# Onsager's bound, improved by the squares of the random-phase approximation: 5 electrons in 4 orbitals of the radical CC[CH]N with its C2–C3 bond stretched to 3.55 Å

The radical C₃H₈N (SMILES CC[CH]N, with its heavy atoms numbered from the left), with its C2–C3 bond stretched from 1.48 to 3.55 Å. Bond lengths in Å: C3–N 1.40. We keep 5 electrons in 4 localized ROHF/6-31G* orbitals of the doublet, and freeze the other 28. Filled in the mean field: 1 = π(C3–N), 2 = sp(C3). Half filled: 3 = sp(C2). Empty: 4 = π*(C3–N). The exchange integrals (pq|pq) listed below are rounded up, to keep the repulsion positive.

H = Σ h_pq E_pq + ½ Σ (pq|rs) (E_pq E_rs − δ_qr E_ps), where E_pq = a†_p↑ a_q↑ + a†_p↓ a_q↓. It is defined by these rounded integrals, in units of 5 millihartree, with h_pq = h_qp and (pq|rs) = (qp|rs) = (rs|pq). Any others are zero.
h11 = −367, h22 = −371, h33 = −207, h44 = −327, h12 = −10, h14 = −10, h23 = 7, h34 = 3
(11|11) = 119, (11|22) = 62, (11|33) = 26, (11|44) = 82, (22|22) = 129, (22|33) = 39, (22|44) = 102, (33|33) = 118, (33|44) = 32, (44|44) = 112
(12|12) = 2, (13|13) = 1, (14|14) = 17, (23|23) = 1, (24|24) = 13, (34|34) = 1
(11|12) = 1, (11|13) = 1, (11|14) = −20, (11|23) = −3, (11|24) = 2, (11|34) = −1, (22|12) = 1, (22|14) = 16, (22|23) = −6, (22|24) = −1, (22|34) = −1, (33|13) = −1, (33|14) = 2, (33|23) = 4, (33|24) = −2, (33|34) = 2, (44|12) = 2, (44|14) = 12, (44|23) = −5, (44|24) = 2, (44|34) = −1
(12|14) = 1, (12|24) = 4, (13|14) = −1, (14|23) = −1, (14|24) = 1, (24|34) = −1

Proved bounds are rounded outwards, the gaps between them come from the printed numbers, and a number after “at most” is rounded up. Means, estimates and other approximate numbers below are rounded one at a time, so a list of them can miss its exact total in the last digit, and one that shows as zero may just be small. The bounds and gains that are used to compare choices come from unrounded coefficients, so a proof with rounded ones can differ from them. Choices that are combined are tuned again together, so their gains do not simply add.

The aim is to bound the lowest energy E of 5 electrons from below, by writing H as nonnegative operators plus a one-electron operator. Write E12 for E_pq with p = 1 and q = 2, n1 = E11, T12 = E12 + E21 and |A|² = A†A.

## The repulsion as a sum of squares

Measure the densities from their mean-field values: δn1 = n1 − 2, δn2 = n2 − 2, δn3 = n3 − 1 and δn4 = n4. Let X_pq be δn_p for p = q and T_pq for p < q, and W = ½ Σ (pq|rs) X_pq X_rs, summed over p ≤ q and r ≤ s. Then H − W = Σ h_pq E_pq + J − S. Here J is the mean field's Hartree potential less its Hartree energy, and S = ½ Σ (pr|rq) E_pq is the self-interaction:
J = −933 + 388 n1 + 421 n2 + 248 n3 + 400 n4 + 4 T12 + T13 − 6 T14 − 14 T23 − 2 T34
S = 69.5 n1 + 72.5 n2 + 60.5 n3 + 71.5 n4 + 1.5 T12 − 2 T14 − 1.5 T23 + T24

Completing the square in each X in turn (a Cholesky factorization) writes W as a sum of squares of Hermitian operators, whose weights are all positive: δn1 60, δn2 48, δn3 53, δn4 9.6, T12 0.97, T13 0.48, T14 0.61, T23 0.18, T24 2.4, T34 0.31. Dropping W, as Onsager did, leaves
H ≥ −933 − 48.5 n1 − 22.5 n2 − 19.5 n3 + 1.5 n4 − 7.5 T12 + T13 − 14 T14 − 5.5 T23 − T24 + T34
A one-electron operator is least when the lowest eigenvectors of its matrix are filled with two electrons each. Its eigenvalues, rounded down, are −53.95, −25.82, −14.44 and 5.19, so E ≥ −933 − 2·53.95 − 2·25.82 − 14.44 = −1106.98. Here and below, weights and slacks are shown rounded, but the weights' signs and the bounds on the eigenvalues were checked in exact arithmetic.

## A trial state

H is small enough to diagonalize numerically, so we use the ground state and its energy to choose a short trial state, allowing up to seven configurations and 26 determinants in all. For an upper bound, mix these configurations, where |22↑0⟩ means a†_1↑ a†_1↓ a†_2↑ a†_2↓ a†_3↑ acting on the vacuum, and so on:
φ1 = |22↑0⟩
φ2 = |20↑2⟩
φ3 = |02↑2⟩
φ4 = |↑2↑↓⟩ − |↓2↑↑⟩
The determinant |22↑0⟩ has the energy −2·367 − 2·371 − 207 + 119 + 129 + 4·62 + 2·26 + 2·39 − 2·2 − 1 − 1 = −1063. By the Slater–Condon rules, the lower triangle of ⟨φi|H + 1063|φj⟩ is
φ1: 0
φ2: 13, 107
φ3: 17, 2, 223
φ4: 0, 8, −64, 190
Take ψ = 50 φ1 − 6 φ2 − 4 φ3 − φ4. Then ⟨ψ|H + 1063|ψ⟩ = −7310 and ⟨ψ|ψ⟩ = 2554, so E ≤ −1063 − 7310/2554 ≤ −1065.86.

## Where the slack is

Dropping W treats every X as if it could stay at zero. But in |22↑0⟩ a transition density T_ia, from an orbital i to an emptier orbital a, has ⟨T_ia²⟩ = n_i − n_a, so the loss should be near ½ Σ (n_i − n_a)(ia|ia) = 0.5·1 + 17 + 0.5·1 + 13 + 0.5·1 = 31.5. The bounds are in fact about 41.12 apart, of which ⟨W⟩ in ψ is 28.30, and 12.81 is the one-electron operator's mean in ψ above its minimum. Rounding accounts for the remaining 0.01.

## Squares that nearly vanish on the ground state

The de-excitation E_ia gives zero on the mean-field state, so a square built around it wastes little. With a little T_ia added, w E_ia + c T_ia = (w + c) E_ia + c E_ai has the form of an annihilation operator of the random-phase approximation. For any C = Σ c_pq X_pq and w > 0,
|w E_ia + C|²/w = w E_ai E_ia + ½ (T_ia C + C T_ia) + C²/w + ½ [E_ai − E_ia, C].
The two middle terms come out of W. The commutator is a one-electron operator, by [E_pq, E_rs] = δ_qr E_ps − δ_ps E_rq. The first term has to be paid for by the gap between the two orbitals' levels, which are the coefficients of n_i and n_a in the bound on H above. The operator E_ai E_ia is at most 2, and vanishes if a is empty or i is full, so for any split w = u + v with u, v ≥ 0,
2u (2 − n_i) + 2v n_a − w E_ai E_ia ≥ 0.
Subtracting this from H raises level i by 2u and lowers level a by 2v. For an estimate take C = c T_ia alone. It uses up the term ½ K T_ia² of W, where K = (ia|ia), when c + c²/w = K/2, and its commutator c (n_a − n_i) then gains c for each electron that i has more than a. The levels meet when 2w + 2c reaches their gap Δ, which gives c = KΔ/(2K + 2Δ).

| excitation i → a | K | Δ | c | w | estimated gain |
| --- | --- | --- | --- | --- | --- |
| 1 → 3 | 1 | 29 | 0.5 | 14.0 | 0.5 |
| 1 → 4 | 17 | 50 | 6.34 | 18.7 | 12.7 |
| 2 → 3 | 1 | 3 | 0.4 | 1.1 | 0.4 |
| 2 → 4 | 13 | 24 | 4.2 | 7.8 | 8.4 |
| 3 → 4 | 1 | 21 | 0.5 | 10.0 | 0.5 |

Excitations that share an orbital have to share its distance from the Fermi level, so begin with the best set that share none, leaving out any that gains under a tenth as much as the largest. That is 1 → 4 alone, for an estimated gain of 12.7. Once T_ia² is used up, W can stay positive only if its other terms with T_ia go too. So each further X_pq enters C with about (ia|pq)/(1 + 2c/w), less whatever any other squares already take of that coupling. Since all the levels have to fit around one Fermi level, we take w and its split into u and v from a numerical optimization of every coefficient, and then tune them to suit this rule for C.

For 1 → 4 take u = 4.7 and v = 5.8:
18.8 − 9.4 n1 + 11.6 n4 − 10.5 E41E14 ≥ 0
|10.5 E14 + C14|²/10.5 ≥ 0, with C14 = 5.55 T14 − 9.7 δn1 + 7.8 δn2 + δn3 + 5.8 δn4 + 0.5 T12 − 0.5 T13 − 0.5 T23 + 0.5 T24
½ [E41 − E14, C14] = −5.55 n1 + 5.55 n4 − 0.25 T12 − 7.75 T14 + 0.25 T24 − 0.25 T34

Subtract all these nonnegative operators from H. An exact Cholesky factorization confirms that what remains of W is still a sum of squares. Its terms in the T_ia² are roughly
0.48 T13² + 0.016 T14² + 0.48 T23² + 6.5 T24² + 0.50 T34²
Dropping it leaves
H ≥ −951.8 − 33.55 n1 − 22.5 n2 − 19.5 n3 − 15.65 n4 − 7.25 T12 + T13 − 6.25 T14 − 5.5 T23 − 1.25 T24 + 1.25 T34
Its eigenvalues, rounded down, are −38.86, −25.03, −13.79 and −13.54, so E ≥ −951.8 − 2·38.86 − 2·25.03 − 13.79 = −1093.37.

The lower bound is at most 27.51 below the upper bound. Evaluating each nonnegative part in ψ shows where that slack lies.

| part | slack |
| --- | --- |
| the bound on E41E14 | 0.46 |
| the square for 1 → 4 | 4.52 |
| what remains of W | 12.57 |
| the one-electron part | 9.95 |
| rounding of the total and of the rows above | 0.01 |

## What to add next

- A square for another excitation takes its exchange integral out of W, but competes for the same gaps.
- The bound on E_ai E_ia is loose when both electrons have moved from i to a. Squares of pair operators can put that slack to use. A plain square leaves a loss of K − 2c = K²/(K + Δ), which is roughly twice the pair's true correlation energy, so they should win back about half of that.
- Any sum q of the δn is an integer, so q(q + 1) ≥ 0 and q(q − 1) ≥ 0. Subtracting a multiple of the first spends some of W to lower those orbitals' levels, and of the second to raise them, which can leave more room for u and v.
- A leftover term in T_ia lets the one-electron part mix i and a without paying any repulsion. Centring the squares on another density adds that density's potential, which can cancel the term.

With every coefficient optimized numerically, the inequalities used so far would give about −1092.63. The table has a selection of candidates. The last column is how much each candidate would add to that, optimized in the same way (computed, not proved).

| candidate | evidence | gain |
| --- | --- | --- |
| a square for 1 → 3 | what remains of W's T13² term is 0.5 in ψ, and level 3 is now 14.1 above level 1 | 0.42 |
| a square for 2 → 3 | what remains of W's T23² term is 0.5 in ψ, and level 3 is now 3.0 above level 2 | 3.14 |
| a square for 2 → 4 | what remains of W's T24² term is 9.8 in ψ, and level 4 is now 6.9 above level 2 | 1.47 |
| a square for 3 → 4 | what remains of W's T34² term is 0.5 in ψ, and level 4 is now 3.9 above level 3 | 0.66 |
| pair squares for 1 → 4 | ½ K²/(K + Δ) ≈ 2.16 | 3.13 |
| an upward shift of levels 1 and 4 | now at −33.6 and −15.7 | 0.00 |
| a downward shift of level 2 | now at −22.5 | 3.35 |
| a downward shift of level 3 | now at −19.5 | 0.00 |
| an upward shift of level 3 | now at −19.5 | 3.60 |
| new centres | T23 has the coefficient −5.5, and level 3 is now 3.0 above level 2 | 6.87 |

Go through the best candidates in order of gain, keeping each that still adds enough to those already kept, up to three now and two more in a second and last round. What counts as enough is set afresh in each round, from its best gain and the distance to the upper bound. Take new centres, a square for 2 → 3 and pair squares for 1 → 4, for a bound of about −1081.13. We also tried an upward shift of level 3 and a downward shift of level 2, each on top of the first, but the gains were only 0.57 and 0.86.

After that the others would add: a square for 1 → 3, 0.25; a square for 2 → 4, 4.68; a square for 3 → 4, 0.52; an upward shift of levels 1 and 4, 0.00; a downward shift of level 2, 0.58; a downward shift of level 3, 0.00; an upward shift of level 3, 0.57.

Take a square for 2 → 4 as well, for a bound of about −1076.45.

## The improved proof

Start again from Onsager's form of H, with new weights and with operators D in place of the C. The weights are found as before, and the D follow the same rule as the C. With that rule and the rounding, the proof can fall short of the optimized bound.

With the pair operator P_p = a_p↓ a_p↑, the bound on E_ai E_ia still holds after subtracting 2u |P_i†|² + 2v |P_a|². Put in their place 2u |P_i† + t P_a†|² + 2v |P_a + t P_i|², which nearly vanish if −t is near the amplitude for moving the pair from i to a. Since 2 (P_a†P_i + P_i†P_a) = T_ia² − 2 E_ai E_ia + n_a − n_i, 2|P_i|² ≤ n_i and 2|P_a†|² ≤ 2 − n_a, that gives
2u (2 − n_i) + 2v n_a + ½ s (T_ia² + n_a − n_i) + u t² (2 − n_a) + v t² n_i − w E_ai E_ia ≥ 0,
where s = 2 (u + v) t and w = u + v + s. We round u t² and v t² up.

For 1 → 4 take u = 12.4, v = 0 and s = 5.5, so that t ≈ 0.22:
50.82 − 27.55 n1 + 2.14 n4 + 2.75 T14² − 17.9 E41E14 ≥ 0
|17.9 E14 + D14|²/17.9 ≥ 0, with D14 = 4.57 T14 − 13.3 δn1 + 10.5 δn2 + 1.4 δn3 + 7.8 δn4 + 0.6 T12 − 0.7 T13 − 0.63 T23 + 0.5 T24
½ [E41 − E14, D14] = −4.57 n1 + 4.57 n4 − 0.25 T12 − 10.55 T14 + 0.3 T24 − 0.35 T34

For 2 → 3 take u = 1.9 and v = 0:
7.6 − 3.8 n2 − 1.9 E32E23 ≥ 0
|1.9 E23 + D23|²/1.9 ≥ 0, with D23 = 0.39 T23 − 2.8 δn1 − 3.7 δn2 + 2.9 δn3 − 3.1 δn4 − 0.03 T14
½ [E32 − E23, D23] = −0.39 n2 + 0.39 n3 − 3.3 T23

For 2 → 4 take u = 2.4 and v = 0.4:
9.6 − 4.8 n2 + 0.8 n4 − 2.8 E42E24 ≥ 0
|2.8 E24 + D24|²/2.8 ≥ 0, with D24 = 3.07 T24 + 0.9 δn1 − 0.5 δn2 − 0.7 δn3 + 0.5 δn4 + 1.2 T12 + 0.08 T14 + 0.01 T23 − 0.3 T34
½ [E42 − E24, D24] = −3.07 n2 + 3.07 n4 − 0.04 T12 + 0.6 T14 + 0.15 T23 − 0.5 T24 + 0.005 T34

To recentre, replace each X by X − x in the D and in what remains of W, and each E_ia in its square by E_ia − x_ia/2. These squares stay nonnegative, and the commutators don't change. The x are tuned numerically along with the weights, and x_ia tends to have the opposite sign to the leftover coefficient of T_ia:
−0.1 for δn1, −0.22 for δn2, 0.1 for δn3, 0.22 for δn4, 0.26 for T12, −0.32 for T13, 0.12 for T14, 0.36 for T23, −0.1 for T24, −1.02 for T34
The old squares minus the new ones is linear in the X, and joins the one-electron part. It is Σ (pq|rs) x_pq (X_rs − ½ x_rs) + ½ Σ (w − 2s) x_ia (T_ia − ½ x_ia). That comes to
19.3478 − 7.62 n1 − 7.1 n2 + 7.82 n3 − 1.82 n4 + 0.36 T12 − 0.64 T13 + 3.894 T14 + 1.502 T23 + T24 − 0.62 T34

Subtract all these nonnegative operators from H. An exact Cholesky factorization confirms that what remains of W is still a sum of squares. Its terms in the T_ia² are roughly
0.47 T13² + 0.010 T14² + 0.0077 T23² + 0.050 T24² + 0.47 T34²
Dropping it leaves
H ≥ −981.6722 − 24 n1 − 17.54 n2 − 12.07 n3 − 10.9 n4 − 6.85 T12 + 0.36 T13 − 0.156 T14 − 0.848 T23 + 0.2 T24 + 0.725 T34
Its eigenvalues, rounded down, are −28.35, −13.82, −11.81 and −10.55, so E ≥ −981.6722 − 2·28.35 − 2·13.82 − 11.81 = −1077.8222.

The lower bound is at most 11.97 below the upper bound. Evaluating each nonnegative part in ψ shows where that slack lies.

| part | slack |
| --- | --- |
| the bound on E41E14 | 0.49 |
| the square for 1 → 4 | 1.85 |
| the bound on E32E23 | 0.08 |
| the square for 2 → 3 | 0.85 |
| the bound on E42E24 | 0.09 |
| the square for 2 → 4 | 3.97 |
| what remains of W | 3.28 |
| the one-electron part | 1.35 |
| rounding of the total and of the rows above | 0.01 |

## Result

So, rounding outwards, −1077.83 ≤ E ≤ −1065.86 is proved for this Hamiltonian. The window is 11.97 wide (about 60 millihartree), against the 2.86 by which the upper bound lies below the mean-field determinant. Diagonalizing in floating point gives E ≈ −1065.93, which isn't part of the proof.

# The same method for 5 electrons in 6 orbitals of H₂B···CH₃···CHO with C1 3.78 Å from B and 1.56 Å from C8

The reacting complex H₂B···CH₃···CHO, with C1 3.78 Å from B and 1.56 Å from C8, in a straight line. Bond lengths in Å: B–H6 1.16. We keep 5 electrons in 6 localized ROHF/6-31G orbitals of the doublet, and freeze the other 26. Filled in the mean field: 1 = σ(B–H6), 2 = σ(C1–C8). Half filled: 3 = sp(B). Empty: 4 = p(B), 5 = σ*(C1–C8), 6 = σ*(B–H6). The exchange integrals (pq|pq) listed below are rounded up, to keep the repulsion positive.

H = Σ h_pq E_pq + ½ Σ (pq|rs) (E_pq E_rs − δ_qr E_ps), where E_pq = a†_p↑ a_q↑ + a†_p↓ a_q↓. It is defined by these rounded integrals, in units of 10 millihartree, with h_pq = h_qp and (pq|rs) = (qp|rs) = (rs|pq). Any others are zero.
h11 = −181, h22 = −177, h33 = −136, h44 = −131, h55 = −88, h66 = −97, h13 = −2, h16 = −2, h25 = −2, h36 = −5, h56 = −1
(11|11) = 63, (11|22) = 11, (11|33) = 38, (11|44) = 41, (11|55) = 11, (11|66) = 58, (22|22) = 68, (22|33) = 13, (22|44) = 12, (22|55) = 62, (22|66) = 11, (33|33) = 51, (33|44) = 43, (33|55) = 14, (33|66) = 39, (44|44) = 48, (44|55) = 12, (44|66) = 42, (55|55) = 61, (55|66) = 11, (66|66) = 59
(13|13) = 4, (14|14) = 4, (16|16) = 14, (23|23) = 1, (25|25) = 16, (34|34) = 4, (35|35) = 1, (36|36) = 4, (46|46) = 3
(11|13) = −3, (11|16) = −5, (11|25) = 1, (11|35) = 1, (11|36) = 4, (22|13) = 1, (22|16) = 1, (22|23) = 1, (22|25) = −2, (22|35) = −1, (33|13) = 4, (33|16) = 6, (33|23) = −1, (33|25) = 2, (33|35) = 1, (33|36) = −1, (44|13) = 1, (44|16) = 7, (44|25) = 1, (44|35) = 1, (55|13) = 1, (55|16) = 1, (55|23) = 1, (55|25) = −1, (55|35) = −1, (66|13) = −3, (66|16) = −6, (66|25) = 1, (66|35) = 1, (66|36) = 3
(13|16) = 3, (13|36) = 1, (14|34) = 2, (14|46) = 3, (16|36) = −3, (34|46) = 1

The aim is to bound the lowest energy E of 5 electrons from below, by writing H as nonnegative operators plus a one-electron operator.

## The repulsion as a sum of squares

Measure the densities from their mean-field values: δn1 = n1 − 2, δn2 = n2 − 2, δn3 = n3 − 1, δn4 = n4, δn5 = n5 and δn6 = n6. Then H − W = Σ h_pq E_pq + J − S.
J = −433.5 + 186 n1 + 171 n2 + 153 n3 + 149 n4 + 160 n5 + 177 n6 − 2 T16 + T23 + T35 + 7 T36
S = 42.5 n1 + 42.5 n2 + 32.5 n3 + 29.5 n4 + 39 n5 + 40 n6 − 3.5 T16 − 1.5 T25 + 3 T36

Completing the square in each X in turn (a Cholesky factorization) writes W as a sum of squares of Hermitian operators, whose weights are all positive: δn1 32, δn2 33, δn3 14, δn4 4.7, δn5 2.2, δn6 2.4, T13 1.2, T14 2.0, T16 3.0, T23 0.43, T25 7.8, T34 1.5, T35 0.47, T36 0.56, T46 0.33. Dropping W, as Onsager did, leaves
H ≥ −433.5 − 37.5 n1 − 48.5 n2 − 15.5 n3 − 11.5 n4 + 33 n5 + 40 n6 − 2 T13 − 0.5 T16 + T23 − 0.5 T25 + T35 − T36 − T56
Its eigenvalues, rounded down, are −48.54, −37.69, −15.33, −11.5, 32.87 and 40.16, so E ≥ −433.5 − 2·48.54 − 2·37.69 − 15.33 = −621.29.

## A trial state

H is small enough to diagonalize numerically, so we use the ground state and its energy to choose a short trial state, allowing up to seven configurations and 26 determinants in all. For an upper bound, mix these configurations, where |22↑000⟩ means a†_1↑ a†_1↓ a†_2↑ a†_2↓ a†_3↑ acting on the vacuum, and so on:
φ1 = |22↑000⟩
φ2 = |20↑020⟩
φ3 = |02↑002⟩
φ4 = |02↑200⟩
φ5 = |02200↑⟩
φ6 = |↑20200⟩
φ7 = |↑20002⟩
The determinant |22↑000⟩ has the energy −2·181 − 2·177 − 136 + 63 + 68 + 4·11 + 2·38 + 2·13 − 4 − 1 = −580. By the Slater–Condon rules, the lower triangle of ⟨φi|H + 580|φj⟩ is
φ1: 0
φ2: 16, 173
φ3: 14, 0, 166
φ4: 4, 0, 3, 99
φ5: −3, 0, 3, −1, 122
φ6: −2, 0, 0, 0, 0, 47
φ7: 3, 0, −3, 0, −1, 3, 146
Take ψ = 100 φ1 − 9 φ2 − 8 φ3 − 4 φ4 + 3 φ5 + 4 φ6 − 2 φ7. Then ⟨ψ|H + 580|ψ⟩ = −30405 and ⟨ψ|ψ⟩ = 10190, so E ≤ −580 − 30405/10190 ≤ −582.98.

## Where the slack is

Dropping W treats every X as if it could stay at zero. But in |22↑000⟩ a transition density T_ia, from an orbital i to an emptier orbital a, has ⟨T_ia²⟩ = n_i − n_a, so the loss should be near ½ Σ (n_i − n_a)(ia|ia) = 0.5·4 + 4 + 14 + 0.5·1 + 16 + 0.5·4 + 0.5·1 + 0.5·4 = 41. The bounds are in fact about 38.31 apart, of which ⟨W⟩ in ψ is 35.48, and 2.82 is the one-electron operator's mean in ψ above its minimum. Rounding accounts for the remaining 0.01.

## Squares that nearly vanish on the ground state

| excitation i → a | K | Δ | c | w | estimated gain |
| --- | --- | --- | --- | --- | --- |
| 1 → 3 | 4 | 22 | 1.7 | 9.3 | 1.7 |
| 1 → 4 | 4 | 26 | 1.73 | 11.3 | 3.5 |
| 1 → 6 | 14 | 77.5 | 5.93 | 32.8 | 11.9 |
| 2 → 3 | 1 | 33 | 0.5 | 16.0 | 0.5 |
| 2 → 5 | 16 | 81.5 | 6.7 | 34.1 | 13.4 |
| 3 → 4 | 4 | 4 | 1.0 | 1.0 | 1.0 |
| 3 → 5 | 1 | 48.5 | 0.5 | 23.8 | 0.5 |
| 3 → 6 | 4 | 55.5 | 1.9 | 25.9 | 1.9 |

Excitations that share an orbital have to share its distance from the Fermi level, so begin with the best set that share none, leaving out any that gains under a tenth as much as the largest. That is 1 → 6 and 2 → 5, for an estimated gain of 25.3. Once T_ia² is used up, W can stay positive only if its other terms with T_ia go too. So each further X_pq enters C with about (ia|pq)/(1 + 2c/w), less whatever any other squares already take of that coupling.

For 1 → 6 take u = 0.7 and v = 21:
2.8 − 1.4 n1 + 42 n6 − 21.7 E61E16 ≥ 0
|21.7 E16 + C16|²/21.7 ≥ 0, with C16 = 5.56 T16 − 3.3 δn1 + 0.7 δn2 + 4 δn3 + 4.6 δn4 + 0.7 δn5 − 4 δn6 + 2 T13 − 2 T36
½ [E61 − E16, C16] = −5.56 n1 + 5.56 n6 + T13 + 0.35 T16 + T36

For 2 → 5 take u = 11 and v = 19:
44 − 22 n2 + 38 n5 − 30 E52E25 ≥ 0
|30 E25 + C25|²/30 ≥ 0, with C25 = 6.56 T25 + 0.7 δn1 − 1.4 δn2 + 1.4 δn3 + 0.7 δn4 − 0.7 δn5 + 0.7 δn6
½ [E52 − E25, C25] = −6.56 n2 + 6.56 n5 − 0.35 T25

Subtract all these nonnegative operators from H. An exact Cholesky factorization confirms that what remains of W is still a sum of squares. Its terms in the T_ia² are roughly
1.8 T13² + 2.0 T14² + 0.015 T16² + 0.50 T23² + 0.0055 T25² + 2.0 T34² + 0.50 T35² + 1.8 T36²
Dropping it leaves
H ≥ −480.3 − 30.54 n1 − 19.94 n2 − 15.5 n3 − 11.5 n4 − 11.56 n5 − 7.56 n6 − 3 T13 − 0.85 T16 + T23 − 0.15 T25 + T35 − 2 T36 − T56
Its eigenvalues, rounded down, are −31.19, −20.15, −15.28, −11.73, −11.5 and −6.78, so E ≥ −480.3 − 2·31.19 − 2·20.15 − 15.28 = −598.26.

The lower bound is at most 15.28 below the upper bound.

| part | slack |
| --- | --- |
| the bound on E61E16 | 0.32 |
| the square for 1 → 6 | 1.21 |
| the bound on E52E25 | 0.48 |
| the square for 2 → 5 | 0.73 |
| what remains of W | 10.48 |
| the one-electron part | 2.05 |
| rounding of the total and of the rows above | 0.01 |

## What to add next

With every coefficient optimized numerically, the inequalities used so far would give about −598.15. The table has a selection of candidates. Of the other excitations, we try only the five with the largest estimated gains. The last column is how much each candidate would add to that, optimized in the same way (computed, not proved).

| candidate | evidence | gain |
| --- | --- | --- |
| a square for 1 → 3 | what remains of W's T13² term is 1.8 in ψ, and level 3 is now 15.0 above level 1 | 1.92 |
| a square for 1 → 4 | what remains of W's T14² term is 3.7 in ψ, and level 4 is now 19.0 above level 1 | 2.97 |
| a square for 3 → 4 | what remains of W's T34² term is 2.0 in ψ, and level 4 is now 4.0 above level 3 | 1.24 |
| a square for 3 → 5 | what remains of W's T35² term is 0.5 in ψ, and level 5 is now 3.9 above level 3 | 0.55 |
| a square for 3 → 6 | what remains of W's T36² term is 1.8 in ψ, and level 6 is now 7.9 above level 3 | 1.49 |
| pair squares for 1 → 6 | ½ K²/(K + Δ) ≈ 1.07 | 0.99 |
| pair squares for 2 → 5 | ½ K²/(K + Δ) ≈ 1.31 | 1.16 |
| a downward shift of levels 2 and 5 | now at −19.9 and −11.6 | 0.00 |
| an upward shift of levels 2 and 5 | now at −19.9 and −11.6 | 0.00 |
| a downward shift of level 3 | now at −15.5 | 0.00 |
| an upward shift of level 3 | now at −15.5 | 0.00 |
| new centres | T13 has the coefficient −3.0, and level 3 is now 15.0 above level 1 | 0.77 |

Take a square for 1 → 4, a square for 1 → 3 and a square for 3 → 6, for a bound of about −591.81.

After that the others would add: a square for 3 → 4, 0.57; a square for 3 → 5, 0.50; pair squares for 1 → 6, 0.99; pair squares for 2 → 5, 1.17; a downward shift of levels 2 and 5, 0.00; an upward shift of levels 2 and 5, 0.00; a downward shift of level 3, 0.08; an upward shift of level 3, 0.00; new centres, 0.26.

Take pair squares for 2 → 5 and pair squares for 1 → 6 as well, for a bound of about −589.66.

## The improved proof

Start again from Onsager's form of H, with new weights and with operators D in place of the C.

For 1 → 6 take u = 0, v = 17 and s = 4.5, so that t ≈ 0.13:
−1.95 n1 + 36.25 n6 + 2.25 T16² − 21.5 E61E16 ≥ 0
|21.5 E16 + D16|²/21.5 ≥ 0, with D16 = 3.98 T16 − 3.4 δn1 + 0.7 δn2 + 4.2 δn3 + 5.1 δn4 + 0.7 δn5 − 4.2 δn6 + 2.02 T13 − 1.97 T36
½ [E61 − E16, D16] = −3.98 n1 + 3.98 n6 + 0.985 T13 + 0.4 T16 + 1.01 T36

For 2 → 5 take u = 9.8, v = 18 and s = 6.3, so that t ≈ 0.11:
39.46 − 22.51 n2 + 39.02 n5 + 3.15 T25² − 34.1 E52E25 ≥ 0
|34.1 E25 + D25|²/34.1 ≥ 0, with D25 = 4.3 T25 + 0.8 δn1 − 1.6 δn2 + 1.6 δn3 + 0.8 δn4 − 0.8 δn5 + 0.8 δn6
½ [E52 − E25, D25] = −4.3 n2 + 4.3 n5 − 0.4 T25

For 1 → 4 take u = 2.3 and v = 1.2:
9.2 − 4.6 n1 + 2.4 n4 − 3.5 E41E14 ≥ 0
|3.5 E14 + D14|²/3.5 ≥ 0, with D14 = 1.42 T14 + 1.1 T34 + 1.7 T46
½ [E41 − E14, D14] = −1.42 n1 + 1.42 n4 − 0.55 T13 − 0.85 T16

For 1 → 3 take u = 3.2 and v = 0:
12.8 − 6.4 n1 − 3.2 E31E13 ≥ 0
|3.2 E13 + D13|²/3.2 ≥ 0, with D13 = 1.26 T13 − 1.6 δn1 + 0.5 δn2 + 1.8 δn3 − 0.1 δn4 + 0.5 δn5 − 1.4 δn6 + 0.15 T16 + 0.34 T36
½ [E31 − E13, D13] = −1.26 n1 + 1.26 n3 − 1.7 T13 − 0.17 T16 + 0.075 T36

For 3 → 6 take u = 0 and v = 4.6:
9.2 n6 − 4.6 E63E36 ≥ 0
|4.6 E36 + D36|²/4.6 ≥ 0, with D36 = 1.37 T36 + 2.3 δn1 − 0.4 δn3 + 0.6 δn4 + 1.6 δn6 + 0.48 T13 − 0.21 T16
½ [E63 − E36, D36] = −1.37 n3 + 1.37 n6 + 0.105 T13 + 0.24 T16 − T36

Subtract all these nonnegative operators from H. An exact Cholesky factorization confirms that what remains of W is still a sum of squares. Its terms in the T_ia² are roughly
0.0040 T13² + 0.0039 T14² + 0.017 T16² + 0.50 T23² + 0.0078 T25² + 1.7 T34² + 0.50 T35² + 0.0053 T36²
Dropping it leaves
H ≥ −494.96 − 17.89 n1 − 21.69 n2 − 15.39 n3 − 15.32 n4 − 10.32 n5 − 10.8 n6 − 0.84 T13 − 0.12 T16 + T23 − 0.1 T25 + T35 − 1.085 T36 − T56
Its eigenvalues, rounded down, are −21.86, −18.16, −15.32, −15.32, −11.58 and −9.19, so E ≥ −494.96 − 2·21.86 − 2·18.16 − 15.32 = −590.32.

The lower bound is at most 7.34 below the upper bound.

| part | slack |
| --- | --- |
| the bound on E61E16 | 0.14 |
| the square for 1 → 6 | 0.53 |
| the bound on E52E25 | 0.06 |
| the square for 2 → 5 | 0.05 |
| the bound on E41E14 | 0.09 |
| the square for 1 → 4 | 1.09 |
| the bound on E31E13 | 0.09 |
| the square for 1 → 3 | 0.58 |
| the bound on E63E36 | 0.10 |
| the square for 3 → 6 | 0.50 |
| what remains of W | 3.00 |
| the one-electron part | 1.10 |
| rounding of the total and of the rows above | 0.01 |

## Result

So −590.32 ≤ E ≤ −582.98 is proved for this Hamiltonian. The window is 7.34 wide (about 73 millihartree), against the 2.98 by which the upper bound lies below the mean-field determinant. Diagonalizing in floating point gives E ≈ −583.08, which isn't part of the proof.